O(5) quantum rotors on the two-leg ladder

Each site of the infinite two-leg ladder has a unit vector n with 5 components, whose squared angular momentum L² has levels l(l + 3). A site has 2 leg bonds and 1 rung bond.
H = ½ Σ L_i² − 2 Σ_leg n_i·n_j − Σ_rung n_i·n_j.
Bound the ground-state energy per site, e.

Bounds are rounded outwards (lower ones down, upper ones up). Gaps come from the printed bounds.

Write the coupling as −(5/2)n·γn, where the matrix γ has 0.4 on leg bonds and 0.2 on rung bonds. Then −1 ≤ γ ≤ 1, and dropping L² gives e ≥ −5/2. Next give each bond the share |γ_ij| of its ends' kinetic energy. Its ground state is rotation invariant, and there it is |γ_ij| times the pendulum L² − 5 cos θ, with cos θ = n_i·n_j, which is tridiagonal on the zonal harmonics C_l, since cos θ C_l = ((l + 3)C_(l+1) + l C_(l−1))/(2l + 3). Its off-diagonal entries are negative, so putting any positive numbers in place of the C_l bounds it by the least ratio of a row's value to its C_l. Successive ratios C_l/C_(l−1) = 0.219, 0.133, 0.0884, 0.0702, 1, 1, … give at least −1.099. The shares add up to ½ per site, so e ≥ −0.550.

Completing a square gives L_i² ≥ div F_i − F_i² for any tangent field F_i. For a matrix B = b(γ), let F_i be the part of (Bn)_i tangent to the sphere, and s = n_i·(Bn)_i. Then L_i² ≥ 4(B_ii − s) + s² − (Bn)_i², and s² − 4s ≥ −4. What is left of H is a quadratic form in unit vectors, which its extreme eigenvalue bounds, so
e ≥ 2 tr b − 2 − ½ max(b² + 5γ),
with the trace taken per site and the maximum over −1 ≤ γ ≤ 1. Closed walks, with steps u = 0.4 and v = 0.2, give tr γ² = 2u² + v² = 0.36, tr γ⁴ = 6u⁴ + 12u²v² + v⁴ = 0.232 and tr γ⁶ = 20u⁶ + 90u⁴v² + 30u²v⁴ + v⁶ = 0.181824, while tr γ = tr γ³ = tr γ⁵ = 0.
b = 2.43 − 1.03γ has tr b = 2.43 and b² + 5γ = 5.9049 − 0.0058γ + 1.0609γ² ≤ 6.972, so e ≥ −0.626.
b = 2.49 − 1.08γ − 0.28γ² has tr b = 2.3892 and b² + 5γ = 6.2001 − 0.3784γ − 0.228γ² + 0.6048γ³ + 0.0784γ⁴ ≤ 6.28, so e ≥ −0.362.
b = 2.44 − 1.02γ − 0.3γ² − 0.15γ³ has tr b = 2.332 and b² + 5γ = 5.9536 + 0.0224γ − 0.4236γ² − 0.12γ³ + 0.396γ⁴ + 0.09γ⁵ + 0.0225γ⁶ ≤ 5.957, so e ≥ −0.315.
The spherical model's b = √(5.685 − 5γ) has tr b ≥ 2.2805 by Gauss quadrature, so e ≥ −0.282.

From above, independent rotors with |ψ|² = exp(κ cos θ) have ⟨cos θ⟩ = m(κ) = I_(5/2)(κ)/I_(3/2)(κ) and energy ½κm − (5/2)m². No κ that was tried goes below 0. Let h = 5γn. The Jastrow state |ψ|² = exp(½β Σ n·h) has, by parts, the energy (½β − ½)⟨n·h⟩. Take β = 0.44. Given the neighbours, n·h has the mean |h|m(β|h|). As m(x)/x falls, |h| ≤ 5, and ⟨h²⟩ ≥ 9 by Griffiths' inequality, ⟨n·h⟩ ≥ 1.8m(2.2) ≥ 0.7016, and e ≤ −0.196. Let |ψ|² be the distribution of the directions of Gaussian vectors, each component with covariance R = (5 + 1.7 − 5γ)^(−1/2). Their correlation ρ ≥ 0.1792 and 0.1072 across bonds gives ⟨n_i·n_j⟩ = (128/(45π))ρ ₂F₁(½, ½; 7/2; ρ²) ≥ 0.1626 and 0.09714. The kinetic energy is ⅛ of the Fisher information under rotations, which forgetting the lengths can't raise. So it is at most (5/2)(R_ii (R⁻¹)_ii − 1) ≤ 0.1887, and e ≤ 0.1887 − 2 × 0.1626 − 1/2 × 0.09714 ≤ −0.185.

The table collects the lower bounds, by the degree of b. Gaps to −0.196 are relative to the best trial state's |e|, 0.196.
method | e ≥ | gap | seconds
single bonds | −0.550 | 181% | –
degree 1 | −0.626 | 219% | 0.007
degree 2 | −0.362 | 85% | 0.02
degree 3 | −0.315 | 61% | 0.009
degree 5 | −0.286 | 46% | 0.02
degree 8 | −0.282 | 44% | 0.04
square root | −0.282 | 44% | 0.2
So −0.282 ≤ e ≤ −0.196. Second-order perturbation theory gives −(4 + 1/2 × 1)/20 ≈ −0.225, which isn't excluded. Spin waves give −5/2 + 2 × 2.087 ≈ 1.67, above a trial state.

With N components, the coupling scaled as N(N − 1), and the better lower bound's gap relative to the size of the upper bound:
N | factor | e ≥ (bonds) | e ≥ (square root) | e ≤ | state | gap
2 | 0.1 | −0.0571 | −0.0447 | −0.0202 | Jastrow | 121%
3 | 0.3 | −0.169 | −0.102 | −0.059 | Jastrow | 73%
9 | 3.6 | −1.945 | −0.912 | −0.727 | Gaussian | 25%
16 | 12 | −6.45 | −2.89 | −2.54 | Gaussian | 14%
32 | 49.6 | −26.42 | −11.53 | −10.82 | Gaussian | 6.6%